The Lipkin–Meshkov–Glick model with 14 fermions: bounds from sums of squares

14 fermions occupy two 14-fold levels a distance 25 apart, in the multiplet of largest quasi-spin. They have the pair-scattering term −(S₊² + S₋²)/2, an exchange term −(S_x² + S_y²) and a one-body mixing −0.8 S_x. On the 15 states of S = 7, with [S_x, S_y] = iS_z,
H = −2 S_x² − 0.8 S_x + 25 S_z.
Bound the lowest eigenvalue E.

Bounds are rounded outwards (lower ones down, upper ones up). Gaps and percentages come from the printed numbers, unless stated otherwise.

A coherent state along the unit vector n has ⟨S_x²⟩ = 45.5 n_x² + 3.5, so ⟨H⟩ = −91 n_x² − 5.6 n_x + 175 n_z − 7. At n = (0.44, 0, −√0.8064), E ≤ −184.23. At the unrounded minimum the curvatures of ⟨H⟩/S are 6.831 and 27.82, so harmonic fluctuations would lower its −184.231 by (√27.82 − √6.831)²/4, to −186.001 (uncertified). With m the projection on the unrounded best n, the states m = 6 and 5 lie 17.3 and 35.5 above m = 7, and |⟨7|H|5⟩| ≈ 7.70. Mixing m ≥ 5 gives E ≤ −185.866, m ≥ 3 gives E ≤ −186.331 and m ≥ −1 gives E ≤ −186.679.

Berezin–Lieb. H is an integral over coherent-state projectors, which resolve the identity, of a function found by S_x → 8 n_x and S_x² → 8·8.5 n_x² − 4. So E is at least that function's minimum on the sphere. The function is −136 n_x² − 6.4 n_x + 200 n_z + 8. Adding 140.76 (n² − 1) and completing squares, E ≥ 8 − 140.76 − 3.2²/4.76 − 100²/140.76 ≥ −205.96.

Real squares. Adding 2.09 times the Casimir S_x² + S_y² + S_z² = 56 gives H + 117.04 = 0.09 S_x² + 2.09 S_y² + 2.09 S_z² − 0.8 S_x + 25 S_z. Completing each square, E ≥ −117.04 − 0.4²/0.09 − 12.5²/2.09 ≥ −193.58. Equality would need the sharp values S_x ≈ 4.44, S_y = 0 and S_z ≈ −5.98, against ΔS_x ΔS_y ≥ |⟨S_z⟩|/2 ≈ 2.99.

Complex squares are positive too, and bring in the commutators:
A = 0.05 S_x − 0.3 iS_y − 0.05, A†A = 0.0025 S_x² + 0.09 S_y² − 0.005 S_x + 0.015 S_z + 0.0025,
B = 2.05 S_z − 0.7 iS_y + 12.35, B†B = 0.49 S_y² + 4.2025 S_z² − 1.435 S_x + 50.635 S_z + 152.5225.
With 2.05 times the Casimir,
H + 114.8 = 0.05 S_x² + 2.05 S_y² + 2.05 S_z² − 0.8 S_x + 25 S_z = A†A/0.05 + B†B/2.05 + r S_y² − 0.05²/0.05 − 12.35²/2.05,
where r = 2.05 − 0.3²/0.05 − 0.7²/2.05 ≈ 0.011 > 0. So E ≥ −114.8 − 0.05²/0.05 − 12.35²/2.05 ≥ −189.26.

Diagonalization gives E ≤ −186.69585, which is about 2.46 below the best coherent state's −184.231. Gaps are shares of that 2.46. The ground state's unrounded moments give ⟨A†A/0.05⟩ ≈ 0.98, ⟨B†B/2.05⟩ ≈ 1.6 and ⟨r S_y²⟩ ≈ 0.015. The harmonic estimate is too high by 28%. The best sums of squares of polynomials of degree d in the spin give these bounds, beside the (uncertified) moments of their dual solutions. Each row has its own certificate, which isn't printed, so d = 1 can beat the rounded squares above.
d | operators | E ≥ | gap | ⟨S_x²⟩ | ⟨S_y²⟩ | ⟨S_z²⟩ | ⟨S_x⟩ | ⟨S_z⟩ | time
1 | 4 | −189.22268 | 103% | 18.94 | 0.49 | 36.58 | 0.36 | −6.04 | 20 ms
2 | 9 | −186.69786 | 0.082% | 11.57 | 1.38 | 43.06 | 1.77 | −6.49 | 60 ms
3 | 16 | −186.69586 | 0.00041% | 11.56 | 1.38 | 43.07 | 1.77 | −6.49 | 0.2 s
exact | – | −186.69586 | – | 11.56 | 1.38 | 43.07 | 1.77 | −6.49 | –

For other spins, with the linear terms multiplied by S/7, the energy, that scale and each method's gap are below. The row S = 7 uses the figures above, and the others unrounded ones.
S | E ≤ | scale | Berezin–Lieb | real squares | d = 1 | d = 2
7/2 | −48.76 | 1.22 | 883% | 270% | 131% | 0.023%
7 | −186.69 | 2.46 | 783% | 280% | 103% | 0.082%
14 | −729.94 | 4.00 | 929% | 377% | 51% | 0.080%
28 | −2889.36 | 6.63 | 1109% | 481% | 1.2% | 0.032%